The saturation field of the extended Hubbard model of poly(2,6-pyridinylene)

An infinite chain of C5H3N units is modelled by one π orbital on each of the sites A, C, D, E, F (carbon); B (imine nitrogen). Each cell's bonds, with the far end's cell offset in brackets, are of four types:
  α: A–B, B–C, with t = 2.4
  β: A–F, C–D, with t = 2.4
  γ: D–E, E–F, with t = 2.4
  δ: C–A(1), with t = 2.2
Coordination numbers are 3 for A and C, and 2 for B, D, E and F.

  H = Σ_bonds [−t T_ij + V q_i q_j] + Σ_sites [(U/2) q_i² + ε q_i],

with T_ij = Σ_σ (c†_iσ c_jσ + h.c.) and q_i = n_i − 1. Here V = 3 and U = 8; ε = 0 on A, C, D, E and F; ε = −1.2 on B. Energies are in eV. There is n = 1 electron per site. A field adds −ω times the total Sᶻ. What is the least ω = ω_c at which the state with all spins up is a ground state?

Bounds are rounded outwards (lower ones down, upper ones up), and Lanczos's values of Δ up. Percentages come from the printed bounds.

A lower bound on ω_c. The polarized state cannot hop, and is an eigenstate of H with energy 0 per site. If one flipped spin changes H by Δ, a dilute gas of them wins for ω < −Δ. Apply 3 S⁻_A − 2 S⁻_B + 3 S⁻_C − S⁻_D + S⁻_E − S⁻_F, summed over the cells R with phase exp(ikR) at k = π. Lanczos's recursion from this state has the diagonal elements 0, 5, ≈7.8646, ≈8.0709, ≈7.9508 and squared couplings 55.4112, ≈35.531, ≈43.223, ≈24.782. Numbers marked ≈ are rounded from exact fractions, which the later steps use. Two vectors give Δ = 2.5 − √(6.25 + 55.4112) ≤ −5.3524, and further ones −6.3015, −6.5540 and −6.5953.
A larger basis has every configuration, up to translation, that H reaches in a few steps from a flip within one site. With 156 of them, the lowest Δ is about −5.866 at k = 0, −6.041 at π/6, −6.236 at π/3, −6.396 at π/2, −6.514 at 2π/3, −6.586 at 5π/6 and −6.610 at π. At k = π the proved bounds are:
steps | configurations | ω_c is at least
1 | 20 | 5.3996
2 | 40 | 6.3201
3 | 62 | 6.5641
4 | 84 | 6.5993
6 | 132 | 6.6096
9 | 204 | 6.6101
Going on to 276 configurations adds nothing at this precision.
The flip can also fall apart. A hole at k = π changes H by at most −1.5576, and a distant down electron at k = 0 by at most −2.0060, so ω_c ≥ 3.5636, which is no better.

An upper bound. Spread the terms of one cell of H − ωSᶻ − μ Σ q_i over equivalent places in a cluster operator h, or in several (I, II, …). The whole is then a positive sum of symmetric copies of these, so if all spins up is lowest in each, it is an exact ground state. The table has the least ω for which this was proved, with each type of term's total shared equally and with the shares optimized. In equal sharing, each of several clusters counts once for every symmetric copy that it has per cell. The equivalent sites are A ~ C and D ~ F. Sites are named by position, so B1 is site B of cell 1.
row | sites | bonds | equal weights | optimized | excess over 6.6101 | seconds
(a) | A0 F0; D0 E0; A0 B0; C0 A1 | 1β; 1γ; 1α; 1δ | 13.710 | 10.771 | 63% | 0.3
(b) | A0 B0 F0; D0 E0 F0; C0 D0 A1 | 1α 1β; 2γ; 1β 1δ | 12.632 | 9.508 | 44% | 0.6
(c) | A0 E0 F0; B0 C0 A1 | 1β 1γ; 1α 1δ | 12.419 | 8.794 | 33% | 0.4
(d) | A0 B0 E0 F0; B0 C0 D0 A1 | 1α 1β 1γ; 1α 1β 1δ | 9.858 | 7.983 | 21% | 0.9
(e) | B0 C0 D0 A1; A0 D0 E0 F0 | 1α 1β 1δ; 1β 2γ | 13.695 | 7.904 | 20% | 0.7
(f) | B0 C0 D0 E0 A1 | 1α 1β 1γ 1δ | 10.879 | 7.789 | 18% | 0.4
(g) | B0 C0 D0 E0 F0 A1 | 1α 1β 2γ 1δ | 12.641 | 7.735 | 17% | 1
(h) | A0 B0 C0 D0 E0 F0 A1 | 2α 2β 2γ 1δ | 8.517 | 7.145 | 8.1% | 5

Row (c), with sites numbered from 1 as listed, has bonds β 13, γ 23 in I and α 12, δ 23 in II. At ω = 8.8 and μ = −0.696, take
  h on I = −4.8 T_13 − 4.8 T_23 − 0.353 q_1² + 8 q_3² + 4 q_2² + 6 q_1 q_3 + 6 q_2 q_3 + 1.16 q_1 + 1.392 q_3 + 0.696 q_2 − 6.742 Sᶻ_1 − 17.6 Sᶻ_3 − 8.8 Sᶻ_2.
  h on II = −4.8 T_12 − 2.2 T_23 + 9.261 q_2² − 0.908 q_3² + 4 q_1² + 6 q_1 q_2 + 3 q_2 q_3 − 0.504 q_1 + 0.235 q_2 − 0.003 q_3 − 8.121 Sᶻ_2 − 2.737 Sᶻ_3 − 8.8 Sᶻ_1.
All spins up has −16.571 and −9.829. With Sᶻ lower by ½, 1, 3/2, … the lowest levels exceed that by about 0.002, 0.007, 3.41, 7.65, 23.46, 33.14 on I; 0.002, 0.005, 1.28, 4.03, 15.49, 19.66 on II. So ω_c ≤ 8.8. The table's 8.794 has a separate certificate, not shown, with less rounded coefficients.

Row (f) has bonds α 12, β 23, γ 34, δ 25. At ω = 7.79 and μ = −0.205, take
  h = −4.8 T_12 − 4.8 T_23 − 4.8 T_34 − 2.2 T_25 + 9.028 q_2² − 1.028 q_5² + 4 q_1² + 8 q_3² + 4 q_4² + 6 q_1 q_2 + 6 q_2 q_3 + 6 q_3 q_4 + 3 q_2 q_5 − 0.995 q_1 + 0.415 q_2 − 0.005 q_5 + 0.41 q_3 + 0.205 q_4 − 12.607 Sᶻ_2 − 2.973 Sᶻ_5 − 7.79 Sᶻ_1 − 15.58 Sᶻ_3 − 7.79 Sᶻ_4.
All spins up has −23.37. The levels exceed that by about 0.0004, 0.002, 0.96, 3.03, 4.40, 7.35, 17.83, 23.11, 39.43, 46.74. So ω_c ≤ 7.79. The table's 7.789 has a separate certificate.

Row (h) is best, and equal weights reach only 8.517. Result: 6.6101 ≤ ω_c ≤ 7.145 eV. So no larger complex can lie more than 0.5349 per flip below the best of the trial states. The upper bound comes from row (h), by a separate certificate that is not shown.